Weighted Anderson clusters for the spin-(1, ½) Heisenberg ladder with unequal legs, and with four-spin exchange

Each cell n ∈ ℤ has spins aₙ and bₙ of lengths 1 and ½ (ħ = 1), and

H = Σₙ [aₙ·aₙ₊₁ + 0.25 bₙ·bₙ₊₁ + 0.75 aₙ·bₙ + 0.5 (aₙ·aₙ₊₁)(bₙ·bₙ₊₁)].

Bound the ground-state energy per cell, e, by sharing each coupling among its copies in a finite cluster, equally and then optimally.

Gaps come from the printed, rounded bounds.

If the translates of K add up to H, then e is at least K's lowest level. All bounds are verified and rounded outwards. On the consecutive sites a₁, b₁, a₂, b₂ (written a₁…b₂), equal shares give

K = a₁·a₂ + (1/4) b₁·b₂ + (3/8) (a₁·b₁ + a₂·b₂) + (1/2) (a₁·a₂)(b₁·b₂).

For total spin 1, with a₁ + b₁ and a₁ + b₁ + a₂ of lengths (½, ½), (3/2, ½), (½, 3/2) or (3/2, 3/2), the matrix is [[−235/144, −29√2/72, 7√2/72, −√10/36], [−29√2/72, −239/144, 1/36, 11√5/72], [7√2/72, 1/36, 11/72, −25√5/72], [−√10/36, 11√5/72, −25√5/72, −35/72]]. The sectors of K begin at −(23 + 6√2)/16 ≈ −1.968 for total spin 0 (2 multiplets), −2.2544 for 1 (4), −0.927 for 2 (3) and 1.5625 for 3 (1). The lowest is a root of 256λ³ + 608λ² − 79λ − 335. So e ≥ −2.255.

On a₁…a₃, equal shares give

K = (1/2) [a₁·a₂ + a₂·a₃ + (a₁·a₂)(b₁·b₂)] + (1/4) b₁·b₂ + (3/8) (a₁·b₁ + a₂·b₂).

The sectors of K begin at −1.752 for total spin 0 (4 multiplets), −1.9235 for 1 (9), −1.670 for 2 (8), −0.380 for 3 (4) and 1.5625 for 4 (1). So e ≥ −1.924.

The lowest multiplet has ⟨a₁·a₂⟩ = −1.32 and ⟨a₂·a₃⟩ = −1.54; ⟨a₁·b₁⟩ = −0.88 and ⟨a₂·b₂⟩ = −0.39. To first order, moving part of a positive coupling to a copy with a higher mean raises the level. Optimizing and rounding gives

K = 0.5 a₁·a₂ + 0.5 a₂·a₃ + 0.25 b₁·b₂ + 0.2 a₁·b₁ + 0.55 a₂·b₂ + 0.5 (a₁·a₂)(b₁·b₂).

The sectors of K begin at −1.526 for total spin 0, −1.861 for 1, −1.827 for 2, −0.467 for 3 and 1.5625 for 4. So e ≥ −1.861. This cluster's −1.854 in the table below uses the shares before rounding.

Matrix-product states of bond dimension χ give e ≤ −1.638 (χ = 2), −1.684 (χ = 4), −1.702 (χ = 8), −1.705 (χ = 16) and −1.706 (χ = 32 to 48). For 9 of the 14 clusters tried, picked by their results, the table has the lower bound with equal shares, that level's total spin, and the bound with optimized shares. A gap is the distance to −1.706 as a fraction of |e| ≈ 1.706.

cluster | spins | states | equal shares | total spin | gap | optimized | gap | time
a₁…b₂ | 4 | 36 | −2.255 | 1 | 32% | −2.255 | 32% | 0.01 s
a₁…a₃ | 5 | 108 | −1.924 | 1 | 13% | −1.854 | 8.7% | 0.03 s
a₁…b₃ | 6 | 216 | −1.961 | ½ | 15% | −1.824 | 6.9% | 0.04 s
a₁…a₄ | 7 | 648 | −1.855 | ½ | 8.7% | −1.802 | 5.6% | 0.1 s
a₁…b₄ | 8 | 1296 | −1.879 | 1 | 10% | −1.790 | 4.9% | 0.4 s
b₁…b₅ | 9 | 2592 | −1.893 | ½ | 11% | −1.790 | 4.9% | 0.9 s
a₁…a₅ | 9 | 3888 | −1.828 | 1 | 7.2% | −1.761 | 3.2% | 1 s
a₁…b₅ | 10 | 7776 | −1.835 | 3/2 | 7.6% | −1.754 | 2.8% | 2 s
b₁…b₆ | 11 | 15552 | −1.850 | 1 | 8.4% | −1.754 | 2.8% | 8 s

So −1.754 ≤ e ≤ −1.706. The lower bound comes from the row a₁…b₅, whose shares are listed below. Optimized, a₁…b₃ already beats the −1.828 of nine spins with equal shares. On a₁…b₄ optimizing gains 0.089. With the rest kept equal, reweighting aₙ·aₙ₊₁ alone recovers 5% of the unrounded gain; bₙ·bₙ₊₁ alone, 17%; aₙ·bₙ alone, 67%; (aₙ·aₙ₊₁)(bₙ·bₙ₊₁) alone, 20% (separate gains need not add up).

On a₁…b₅, the rounded shares below, listed from left to right, prove e ≥ −1.754. At the optimum, some state of the lowest level gives all copies of a term one mean. The means are uncertified.

term | copies' means at equal shares | new shares | common mean at the optimum | trial state
aₙ·aₙ₊₁ | −1.48, −1.32, −1.32, −1.48 | 0.16, 0.34, 0.34, 0.16 | −1.330 | −1.271
bₙ·bₙ₊₁ | 0.04, 0.14, 0.14, 0.04 | 0.05, 0.07, 0.08, 0.05 | −0.028 | −0.085
aₙ·bₙ | −0.86, −0.21, −0.44, −0.21, −0.86 | 0.04, 0.21, 0.25, 0.21, 0.04 | −0.583 | −0.638
(aₙ·aₙ₊₁)(bₙ·bₙ₊₁) | −0.07, −0.22, −0.22, −0.07 | 0.08, 0.17, 0.17, 0.08 | 0.043 | 0.129

Periodic rings have the uncertified energies per cell −1.7578 for 4 cells (below [−1.754, −1.706]), −1.5669 for 5 (above) and −1.7202 for 6 (inside).

With coupling J on (aₙ·aₙ₊₁)(bₙ·bₙ₊₁), the cluster a₁…a₃ has these rounded best shares. The upper bounds use χ ≤ 16.

J | equal-share bound | shares of aₙ·aₙ₊₁ | aₙ·bₙ | e ≥ | e ≤
0.25 | −1.949 | 0.5, 0.5 | 0.1, 0.65 | −1.897 | −1.775
0.75 | −1.954 | 0.5, 0.5 | 0.24, 0.51 | −1.892 | −1.714
1 | −2.014 | 0.48, 0.52 | 0.26, 0.49 | −1.957 | −1.773
1.5 | −2.178 | 0.46, 0.54 | 0.28, 0.47 | −2.128 | −1.926